Inner projections for two anyons with statistics parameter 2/5 in a trap, with van der Waals repulsion

Two anyons in a plane gain the phase exp(iπα), α = 2/5, on exchange, and their wavefunction vanishes at contact. They have H = ½(p₁² + p₂² + r₁² + r₂²) + V in oscillator units, with V = 20/r⁶ at distance r. E is the second level with relative angular momentum α and an unexcited centre of mass.

Bounds are rounded outwards (lower ones down, upper ones up). Gaps come from the printed numbers.

Write the state as f(r) times the free r^(2/5) exp(−r²/4). On f, H = 12/5 + K + V, and means ⟨…⟩ have the weight r^(9/5) exp(−r²/2). Here Krᵏ = k rᵏ − k(k + 4/5) rᵏ⁻², so Kr = −(9/5)/r + r, Kr² = −28/5 + 2r² and Kr³ = −(57/5)r + 3r³. Its levels are 0, 2, 4, 6, … ⟨Krᵏ⟩ = 0 and ⟨r⟩ = μ = √2 Γ(19/10)/Γ(7/5) ≈ 1.532963 give ⟨r⁻¹⟩ = (5/9)μ, ⟨r²⟩ = 14/5, ⟨r³⟩ = (19/5)μ, ⟨r⁴⟩ = 336/25, ⟨r⁵⟩ = (551/25)μ, ⟨r⁶⟩ = 11424/125, ⟨r⁷⟩ = (21489/125)μ, ⟨r⁸⟩ = 502656/625, ⟨r⁹⟩ = (1052961/625)μ, ⟨r¹⁰⟩ = 27143424/3125, ⟨r¹¹⟩ = (62124699/3125)μ and ⟨r¹²⟩ = 1737179136/15625.

Schwarz's inequality gives V ≥ |g⟩⟨g|/⟨g²/V⟩ for any g. Choosing g = (K − ε)f makes this weaker repulsion solvable: it lifts as many of K's levels above ε as the quadratic form G = ⟨fg⟩ + ⟨g²/V⟩ has negative directions. Try f = 1 − (5/14)r², with Kf = 2 − (5/7)r² and 1/V = r⁶/20:
⟨f²⟩ = ⟨1 − (5/7)r² + (25/196)r⁴⟩ = 1 − 2 + 12/7 = 5/7
⟨r⁶f²⟩ = ⟨r⁶ − (5/7)r⁸ + (25/196)r¹⁰⟩ = 11424/125 − 71808/125 + 969408/875 = 109344/175.
So G = (27336/875)(ε − 2)² − (5/7)(ε − 2), negative from 2.000 to 2.023. Hence E − 12/5 ≥ 2.022.

At ε = 3.57, one of two levels must be lifted:
f = 1 − 2.45r + 2.48r² − 0.65r³
g = 4.41/r − 17.458 + 13.7065r − 3.8936r² + 0.3705r³
⟨fg⟩ ≈ −0.6763
⟨g²/V⟩ ≈ 0.6664.
G ≈ −0.0099 < 0, so E − 12/5 ≥ 3.57. Bazley's projection on 2, 3, 4, 8 and 16 of K's eigenfunctions gives 2.091, 2.551, 3.318, 3.602 and 3.660.

Building f from the first n of 1, r, r², …, with Rayleigh–Ritz in r², r³, r⁴, …, encloses E − 12/5. Gaps are relative to V's shift of this level, about 1.69.
n | lower | upper | gap | time
3 | 2.43 | 3.89 | 86% | 10 ms
4 | 3.57 | 3.88 | 18% | 10 ms
6 | 3.656 | 3.731 | 4.4% | 20 ms
8 | 3.664 | 3.715 | 3.0% | 30 ms
12 | 3.6891 | 3.6961 | 0.41% | 60 ms
16 | 3.6926 | 3.6939 | 0.077% | 0.12 s
24 | 3.69316 | 3.69328 | 0.0071% | 0.26 s
So 6.09316 ≤ E ≤ 6.09328.